A one-dimensional cluster ABC with contact forces

The real line holds one particle A of mass 1, one particle B of mass 1 and one particle C of mass 4. H = Σpᵢ²/2mᵢ + Σgᵢⱼδ(xᵢ − xⱼ) over three pairs (ħ = 1), where g(AB) = −1, g(AC) = −1 and g(BC) = 0. Is ABC stable, and where is the bottom E of its spectrum?

Decimal bounds, including those on the margin of stability, are rounded outwards (lower ones down, upper ones up). Percentages come from the printed bounds.

A pair of reduced mass μ has the cusp exp(−κ|x|), with κ = −μg: κ(AB) = 1 × 1/2 = 1/2, κ(AC) = 1 × 4/5 = 4/5 and κ(BC) = 0 × 4/5 = 0. So AB is bound at −½ × 1/2 × 1 = −1/4 and AC is bound at −½ × 4/5 × 1 = −2/5.

Hall–Post: the internal kinetic energy is the sum of the pairs' relative ones with weights (mᵢ + mⱼ)/6, and each weight divides that pair's energy. That gives E ≥ −(1/4)/(1/3) − (2/5)/(5/6) = −123/100 = −1.2300.

Barta: E is at least the least Hψ/ψ of any positive ψ. The product ψ of the three cusps cancels every δ, and decays in each gap at the rate a = Σκ of the pairs spanning it. With vᵢ = −∂ᵢ ln ψ/mᵢ, the three orderings up to reflection have
ordering | a | v | Hψ/ψ = −Σ½mv² | probability
ABC | 13/10, 4/5 | −13/10, 1/2, 1/5 | −169/200 − 1/8 − 2/25 = −21/20 | 5/26
ACB | 13/10, 1/2 | −13/10, 1/5, 1/2 | −169/200 − 2/25 − 1/8 = −21/20 | 4/13
BAC | 1/2, 4/5 | −1/2, −3/10, 1/5 | −1/8 − 9/200 − 2/25 = −1/4 | 1/2
The least value, in ABC and ACB, proves E ≥ −21/20 = −1.0500. The probabilities go as 1/Πa, and averaging gives E ≤ −13/20 = −0.6500.

The v need not be a gradient. Squaring ∂ᵢ + mᵢvᵢ proves E ≥ −max Σ½mv² whenever the separation speeds of two neighbours, before and after their exchange, add up to at least −2g: 2 for AB, 2 for AC and 0 for BC. The optimum rounds to this, with v reversed and negated in mirror images.
ordering | v | Σ½mv²
ABC | −1.08, 0.44, 0.16 | 0.7312
ACB | −1.08, 0.16, 0.44 | 0.7312
BAC | −0.91, −0.43, 0.33 | 0.7243
In ACB, for instance, AC has 1.24 + 0.76 = 2 with CAB and CB has 0.28 − 0.28 = 0 with ABC. Hence E ≥ −0.7312.

For an upper bound, let the rate in a gap depend freely on the two groups that it separates: a = 1.2 for A–BC, 0.64 for B–AC and 0.99 for C–AB.
ordering | probability, rounded to sum to 1 | v | Σ½mv² | contacts Σga
ABC | 0.2262 | −1.2, 0.21, 0.2475 | 0.8646 | −1.2
ACB | 0.3498 | −1.2, 0.14, 0.64 | 0.9640 | −1.2
BAC | 0.4240 | −0.64, −0.35, 0.2475 | 0.3886 | −0.64 − 0.99 = −1.63
The unrounded entries give E ≤ −0.6848, and sums of 3, 8 and 24 such functions give −0.6919, −0.6977 and −0.6987 (0.56 s).

Against E ≤ −0.6987, relative gaps are 76% for Hall–Post, 50% for Barta and 4.3% for the unrounded v, whose bound is −0.7290 (7 ms). Uncertified, the optimum's multipliers (and the trial state) give probability 0.324 (0.389) to BAC, 0.402 (0.377) to ACB and 0.274 (0.234) to ABC, while ⟨δ⟩ is 0.59 (0.55) for AB, 0.87 (0.84) for AC and 0.35 (0.42) for BC.

Thresholds are −2/5 for B + AC, −1/4 for C + AB and 0 for A + BC. So ABC is stable, by at least 0.2987 and at most 0.3290, against B + AC.